Ising model on the sodalite net, with J₁, J₃ and J₅

The infinite sodalite net has sites (2,1,0), (1,2,0), (2,0,1), (0,2,1), (1,0,2), (0,1,2), repeated with periods (2,2,2), (2,−2,2) and (−2,2,2), with metric R² = x² + y² + z². Each site has a spin σ = ±1, and H = Σ J σᵢσⱼ, counting each pair once, with couplings labelled by symmetry class.

class | R² | example | pairs per site
1 | 2 | (2,1,0) to (1,2,0) | 2
3 | 6 | (1,2,0) to (2,0,1) | 4
5 | 10 | (−2,1,0) to (1,2,0) | 4

Bound the ground-state energy per site, E₀, for (J₁, J₃, J₅) = (5, 4, −2), (−8, 3, 1), (3, 1, −1), (3, 2, 2) and (3, 2, −2).

With spatial averages C = ⟨σᵢσⱼ⟩, the energy per site is E = 2J₁C₁ + 4J₃C₃ + 4J₅C₅. An inequality that holds in every state of a small cluster can be averaged over all the cluster's symmetry images. That makes it a linear constraint on these moments in any configuration, periodic or not. Below, a, b, c, … are the values on a cluster's sites, in order, and brackets give the classes of their pairs. Each step adds a constraint that the last optimum violates, and minimizes E again. The steps were picked from a wider search, with the final certificate known.

For (5, 4, −2), E = 10C₁ + 16C₃ − 8C₅. Term by term, E ≥ −34 at the moments (C₁, C₃, C₅) = (−1, −1, 1).
On the equilateral triangle a (1,2,0), b (2,0,1), c (0,1,2) [all pairs in class 3], ⟨(a+b+c)²⟩ = 3 + 6C₃ ≥ 1, as the sum is odd, so L₁ = 1 + 3C₃ ≥ 0. It was −2 at the last optimum; now linear programming gives E ≥ −70/3 at (−1, −1/3, 1).
On the triangle a (2,1,0), b (1,2,0), c (2,0,1) [ab, ac in class 1; bc in 3], (a+b+c)² ≥ 1 gives L₂ = 1 + 2C₁ + C₃ ≥ 0. It was −4/3; now E ≥ −50/3 at (−1/3, −1/3, 1).
On the tetrahedron a (2,1,0), b (−1,2,0), c (2,3,0), d (2,0,1) [da in 1; ab, bc, cd in 5], one of a = b, b = c, c = d, d ≠ a must fail. Their failure rates obey 3(1 − C₅)/2 + (1 + C₁)/2 ≥ 1, or L₃ = 2 + C₁ − 3C₅ ≥ 0. It was −4/3; now E ≥ −118/9 at (−1/3, −1/3, 5/9).
On a (2,−1,0), b (2,1,0), c (1,2,0), d (3,2,0), e (2,0,1) [ae, bc, bd, be in 1; ab, cd in a further class 2, with R² = 4; ce, de in 3; ac, ad in 5], ⟨(b+c+d+e−a)²⟩ = 5 + 4C₁ + 4C₃ − 4C₅ ≥ 1, so L₄ = 1 + C₁ + C₃ − C₅ ≥ 0. It was −2/9; now E ≥ −34/3 at (−1/3, −1/3, 1/3).
The certificate is E + 34/3 = (7/3)L₁ + L₂ + 8L₄, in which no term is negative. From above, a search of periodic cells suggests σ = −1 only at (0,−1,−2), (3,0,−2), (0,1,−2), (0,−2,−1), (−2,0,−1), (2,0,−1), (0,2,−1), (0,−2,1), (−2,0,1), (2,0,1), (0,2,1), (0,−1,2), (3,0,2), (0,1,2), (1,4,2), (1,−2,4), (2,−1,4), (−2,1,4), (2,1,4), (−1,2,4), (1,2,4), (3,2,4), (2,3,4), (1,0,6), with periods (4,4,0), (4,−4,0), (4,0,8) (48-site cell). Per cell 64 of 96, 128 of 192 and 64 of 192 pairs are antiparallel, which matches the optimum, so E₀ = −34/3.
Relative to the ordering energy (a uniformly random configuration’s energy minus this one’s), 34/3, the gap went 200%, 106%, 47%, 16%, 0, and dropping one constraint reopens it to 41% (L₁), 12% (L₂) or 16% (L₄). For general couplings the multipliers are (4J₃ + 2J₅ − J₁)/3 on L₁, J₁ + 2J₅ on L₂ and −4J₅ on L₄. Varying J₅ alone, the proof holds for −5/2 ≤ J₅ ≤ 0. Below −5/2 the structure is beaten by σ = −1 only at (1,0,−2), (0,1,−2), (0,2,−1), (3,2,0), (2,0,1), (0,2,1), (−1,0,2), (3,0,2), (0,1,2), (0,3,2), (2,1,4), (0,2,5), with periods (0,4,0), (4,0,−4), (2,2,6) (24-site cell), with moments (−1/6, −1/3, 1/2). Above 0 it is beaten by σ = +1 only where y ≡ 1 mod 2 (6-site cell), with moments (−1/3, −1/3, −1/3).

For (−8, 3, 1), E = −16C₁ + 12C₃ + 4C₅. With L₁ to L₄, E ≥ −24 at (1, −1/3, −1).
On the sites of L₂, (b+c−a)² ≥ 1 gives L₅ = 1 − 2C₁ + C₃ ≥ 0. It was −4/3; now E ≥ −40/3 at (1/3, −1/3, −1).
On the tetrahedron a (2,1,0), b (2,0,1), c (2,3,0), d (−1,2,0) [ab in 1; bc, cd, da in 5], one of a = b, b ≠ c, c ≠ d, d ≠ a must fail. Their failure rates obey (1 − C₁)/2 + 3(1 + C₅)/2 ≥ 1, or L₆ = 2 − C₁ + 3C₅ ≥ 0. It was −4/3; now E ≥ −104/9 at (1/3, −1/3, −5/9).
On the sites of L₄, ⟨(a−b+c+d+e)²⟩ = 5 − 4C₁ + 4C₃ + 4C₅ ≥ 1, so L₇ = 1 − C₁ + C₃ + C₅ ≥ 0. It was −2/9; now E ≥ −32/3 at (1/3, −1/3, −1/3).
The certificate is E + 32/3 = (2/3)L₁ + 6L₅ + 4L₇. Take σ = −1 only at (2,0,−3), (0,−1,−2), (−1,0,−2), (1,0,−2), (0,1,−2), (0,−2,−1), (0,2,−1), (1,−2,0), (−1,2,0), (1,2,0), (3,2,0), (0,−2,1), (0,2,1), (0,−1,2), (−1,0,2), (1,0,2), (0,1,2), (−2,0,3), (2,0,3), (2,−1,4), (−2,1,4), (2,1,4), (2,3,4), (2,0,5), with periods (4,4,0), (4,−4,0), (4,0,8) (48-site cell). Per cell 32 of 96, 128 of 192 and 128 of 192 pairs are antiparallel, which matches the optimum, so E₀ = −32/3.
Relative to the ordering energy, 32/3, the gap went 125%, 25%, 8.3%, 0, and dropping one constraint reopens it to 13% (L₁), 75% (L₅) or 8.3% (L₇). The simpler choice of σ = −1 only where x + y + z ≡ 1, 3 mod 8 (24-site cell) has moments (1/2, 0, −1/2), so the certificate's nonzero term is L₁ = 1, and it lies (2/3)·1 = 2/3 above the lower bound.

For (3, 1, −1), E = 6C₁ + 4C₃ − 4C₅. With L₁ to L₇, E ≥ −5 at (−1/2, 0, 1/2).
The certificate is E + 5 = (3/2)L₂ + (1/2)L₃ + (5/2)L₄. Take σ = −1 only at (2,0,−1), (0,2,−1), (1,−2,0), (2,1,0), (−1,2,0), (2,3,0), (0,−2,1), (−2,0,1), (1,0,2), (3,0,2), (0,1,2), (0,3,2), with periods (4,4,0), (4,0,4), (0,4,4) (24-site cell). Per cell 36 of 48, 48 of 96 and 24 of 96 pairs are antiparallel, which matches the optimum, so E₀ = −5.
Relative to the ordering energy, 5, dropping one constraint reopens the gap to 20% (L₂), 20% (L₃) or 11% (L₄). As C₁ = −1/2 + (3/4)L₂ + (1/4)L₃ − (3/4)L₄, any configuration within ε of E₀ has −1/2 − (3/10)ε ≤ C₁ ≤ −1/2 + (1/2)ε.

For (3, 2, 2), E = 6C₁ + 8C₃ + 8C₅. With L₁ to L₇, E ≥ −98/9 at (−1/3, −1/3, −7/9).
On (1,−2,0), (2,1,0), (2,0,1) [bc in 1; ac in 3; ab in 5], (a+b+c)² ≥ 1 gives L₈ = 1 + C₁ + C₃ + C₅ ≥ 0. It was −4/9; now E ≥ −8 at (0, −1/3, −2/3).
On a (2,0,−1), b (2,−1,0), c (1,2,0), d (3,2,0), e (3,0,2), f (0,1,2), add these lines, whose means follow the arrows:
  ab → C₁
  ac + be + cf → 3C₃
  2(ae + bd + ef) + bc → 7C₅
  ce − bf → 0, in a further class 6, with R² = 12
  2af − 2df → 0, in a further class 7, with R² = 14
Over 2⁶ states the least sum is −5, so L₉ = 5 + C₁ + 3C₃ + 7C₅ ≥ 0. It was −2/3; now E ≥ −70/9 at (−1/9, −1/3, −5/9).
The certificate is E + 70/9 = (4/9)L₁ + (17/3)L₈ + (1/3)L₉. Take σ = −1 only at (1,2,−4), (3,2,−4), (2,0,−3), (1,0,−2), (3,0,−2), (2,0,−1), (1,2,0), (3,2,0), (0,2,1), (0,1,2), (0,3,2), (2,0,3), (2,1,4), (2,3,4), (2,0,5), (0,1,6), (0,3,6), (0,2,7), with periods (4,0,0), (0,4,0), (0,0,12) (36-site cell). Per cell 40 of 72, 96 of 144 and 112 of 144 pairs are antiparallel, which matches the optimum, so E₀ = −70/9.
Relative to the ordering energy, 70/9, the gap went 40%, 2.9%, 0, and dropping one constraint reopens it to 2.9% (L₁), 14% (L₈) or 2.9% (L₉). For general couplings the multipliers are (12J₃ − 4J₁ − 4J₅)/9 on L₁, (7J₁ − 2J₅)/3 on L₈ and (2J₅ − J₁)/3 on L₉. Varying J₃ alone, the proof holds for J₃ ≥ 5/3. Below 5/3 the structure is beaten by σ = −1 only at (1,2,0), (3,2,0), (2,0,1), (0,1,2), (0,3,2), (2,0,3), with periods (4,0,0), (0,4,0), (0,0,4) (12-site cell), with moments (−1, 1, −1).

For (3, 2, −2), E = 6C₁ + 8C₃ − 8C₅. With L₁ to L₉, E ≥ −8 at (0, −1/3, 2/3).
On a (2,0,−1), b (2,−1,0), c (2,1,0), d (1,2,0), e (3,2,0), f (2,3,0), g (2,0,1), add:
  4(ac + cd + ce + cg) − 3(ab + bg + df + ef) → 4C₁
  4(ad + ae + dg + eg) → 16C₃
  −5(af + bd + be + fg) → −20C₅
  4(ag + de) − 4(bc + cf) → 0, in class 2
Over 2⁷ states the least sum is −16, so L₁₀ = 4 + C₁ + 4C₃ − 5C₅ ≥ 0. It was −2/3; now E ≥ −23/3 at (−1/6, −1/3, 1/2).
The certificate is E + 23/3 = (1/6)L₁ + (11/2)L₄ + (1/2)L₁₀. Take σ = −1 only at (1,0,−2), (0,1,−2), (0,2,−1), (3,2,0), (2,0,1), (0,2,1), (−1,0,2), (3,0,2), (0,1,2), (0,3,2), (2,1,4), (0,2,5), with periods (0,4,0), (4,0,−4), (2,2,6) (24-site cell). Per cell 28 of 48, 64 of 96 and 24 of 96 pairs are antiparallel, which matches the optimum, so E₀ = −23/3.
Relative to the ordering energy, 23/3, the gap went 4.3%, 0, and dropping one constraint reopens it to 4.3% (L₁), 10% (L₄) or 4.3% (L₁₀). As C₁ = −1/6 − (1/12)L₁ + (5/4)L₄ − (1/4)L₁₀, any configuration within ε of E₀ has −1/6 − (1/2)ε ≤ C₁ ≤ −1/6 + (5/22)ε.

The searches whose results were kept took 0.2 s, with candidate clusters and inequalities already listed.